Ground-state bootstrap of a chain of quartic oscillators

On the whole of ℝ³, with ħ = 1, H = ½(p_x² + p_y² + p_z²) + V and
  V = 0.5(x² + y² + z²) + 0.5(x⁴ + y⁴ + z⁴) + [(x² − y²)² + (y² − z²)²].
Bound the ground energy E₀ on both sides.

Bounds, including derived ones, are rounded outwards (lower ones down, upper ones up). Widths and growth factors come from the printed numbers, and keep two significant digits.

Expanded, V = 1.5x⁴ − 2x²y² + 2.5y⁴ − 2y²z² + 1.5z⁴ + 0.5x² + 0.5y² + 0.5z². The ground state is invariant under z → −z, y → −y, x → −x and (x, z) → (z, x). The partial derivatives of V are
  V_x = 6x³ − 4xy² + x
  V_y = −4x²y + 10y³ − 4yz² + y
  V_z = −4y²z + 6z³ + z
Stationarity, ⟨[H, O]⟩ = 0, gives
  O = xp_x: ⟨p_x²⟩ = 6⟨x⁴⟩ − 4⟨x²y²⟩ + ⟨x²⟩
  O = yp_y: ⟨p_y²⟩ = −4⟨x²y²⟩ + 10⟨y⁴⟩ − 4⟨y²z²⟩ + ⟨y²⟩
So E₀ = ⟨ε⟩, with ε = 4.5x⁴ − 6x²y² + 7.5y⁴ − 6y²z² + 4.5z⁴ + x² + y² + z².

Every state has ⟨O†O⟩ ≥ 0, and the ground state also has ⟨O†[H, O]⟩ ≥ 0, as O cannot lower its energy. For O = ∂_x + W, with a polynomial W, these are ⟨P⟩ ≥ 0 and ⟨N⟩ ≥ 0, where
  P = xV_x + W² − W_x, N = ½V_xx − 2WV_x + 0.5|∇W|², and likewise in the other variables.

From below:
  O = ∂_x + 1.3x: P₁ = 6x⁴ − 4x²y² + 2.69x² − 1.3
  O = ∂_y + 1.3y: P₂ = −4x²y² + 10y⁴ − 4y²z² + 2.69y² − 1.3
  O = ∂_z + 1.3z: P₃ = −4y²z² + 6z⁴ + 2.69z² − 1.3
  ε − 0.5P₁ − 0.5P₂ − 0.5P₃ = 1.5x⁴ − 2x²y² + 2.5y⁴ − 2y²z² + 1.5z⁴ − 0.345x² − 0.345y² − 0.345z² + 1.95
This equals 1.74 + vᵀGv, where the positive pivots of G's Gaussian elimination show that it is a sum of squares:
  v = (z², y², x², 1), G = [1.5, −1, 0, −0.1725; −1, 2.5, −1, −0.1725; 0, −1, 1.5, −0.1725; −0.1725, −0.1725, −0.1725, 0.21], pivots ≈ 1.5, 1.8, 0.95, 0.031
Hence E₀ ≥ 1.74.

From above:
  O = ∂_x + 3.3x: N₄ = −39.6x⁴ + 26.4x²y² + 2.4x² − 2y² + 5.945
  O = ∂_y + 4.2y: N₅ = 33.6x²y² − 84y⁴ + 33.6y²z² − 2x² + 6.6y² − 2z² + 9.32
  O = ∂_z + 3.3z: N₆ = 26.4y²z² − 39.6z⁴ − 2y² + 2.4z² + 5.945
  −ε − 0.18N₄ − 0.14N₅ − 0.18N₆ = 2.628x⁴ − 3.456x²y² + 4.26y⁴ − 3.456y²z² + 2.628z⁴ − 1.152x² − 1.204y² − 1.152z² − 3.445
This equals −4.7 + vᵀGv:
  v = (z², y², x², 1), G = [2.628, −1.728, 0, −0.576; −1.728, 4.26, −1.728, −0.602; 0, −1.728, 2.628, −0.576; −0.576, −0.602, −0.576, 1.255], pivots ≈ 2.6, 3.1, 1.7, 0.073
Hence E₀ ≤ 4.7.

Give weight 1 to x, y and z and weight 2 to each momentum. Both conditions, for all O up to a total weight, and stationarity, for products of two such O, form a semidefinite program in the moments. Its least and greatest ⟨H⟩ bound E₀, and its duals are checked exactly. The width between the bounds is relative to the zero-point energy, E₀ − min V ≈ 2.57.

constraints | free moments | lower | upper | width | seconds
⟨V⟩ with position moments only | 6 | 0 | none | — | 0.04
weight 2, without ⟨O†[H, O]⟩ ≥ 0 | 6 | 1.77 | none | — | 0.05
weight 2 (13 operators) | 6 | 1.77 | 4.62 | 1.1 | 0.09
weight 3 (32 operators) | 14 | 2.5585 | 2.68 | 0.047 | 0.2
weight 4 (71 operators) | 27 | 2.56813 | 2.5709 | 0.0011 | 0.4
weight 5 (140 operators) | 49 | 2.5683061 | 2.568319 | 5.0×10⁻⁶ | 1
weight 6 (259 operators) | 81 | 2.56830801 | 2.56830810 | 3.5×10⁻⁸ | 6

Trial states give E₀ ≤ 2.5765 (Hartree product) and E₀ ≤ 2.56830804 (24 oscillator states a variable). The bootstrap's upper bound passes the first at weight 4.

With constraints left out at weight 4, each bound's distance from the opposite end of the best interval, [2.56830801, 2.56830804], grows by the factor in brackets:

restriction | lower | upper
no O above weight 2 mixes variables | 2.512 (×320) | 2.74 (×66)
no O above weight 2 mixes three variables | 2.56812 (×1.1) | 2.5711 (×1.1)
⟨O†[H, O]⟩ ≥ 0 only to weight 3, stationarity kept | 2.5585 (×55) | 2.68 (×43)
⟨O†O⟩ only to weight 3 | 2.5595 (×49) | 2.608 (×15)
no O of weight 4 acts on y | 2.5628 (×31) | 2.627 (×23)

The same constraints bound other means. The further columns are uncertified.

mean of | certified at weight 4 | a loose optimum at weight 2, without ⟨O†[H, O]⟩ ≥ 0 | Hartree product state
x² | [0.24980, 0.25080] | 0.38 | 0.25
y² | [0.2279, 0.2294] | 0.38 | 0.23
x²y² | [0.06119, 0.06200] | 0.14 | 0.056
x²z² | [0.06263, 0.06351] | 0.14 | 0.062
x⁴ | [0.16982, 0.17024] | 0.14 | 0.17
p_x² | [1.0234, 1.0249] | 0.66 | 1.03

O = x − 0.1x³ + 0.07xy² + 0.01xz² has zero mean, ⟨O[H, O]⟩ ≤ 0.4508 and ⟨O²⟩ ≥ 0.2269, so E₁ − E₀ ≤ 1.987 (diagonalization gives 1.976). The variance of y is at least 0.227, so the dipole sum rule makes its polarizability at least 4 × 0.227² ≥ 0.206. The harmonic approximation min V + ½Σω, with min V ≈ 0 and ω ≈ 1, 1, 1, gives 1.5, which is provably too low.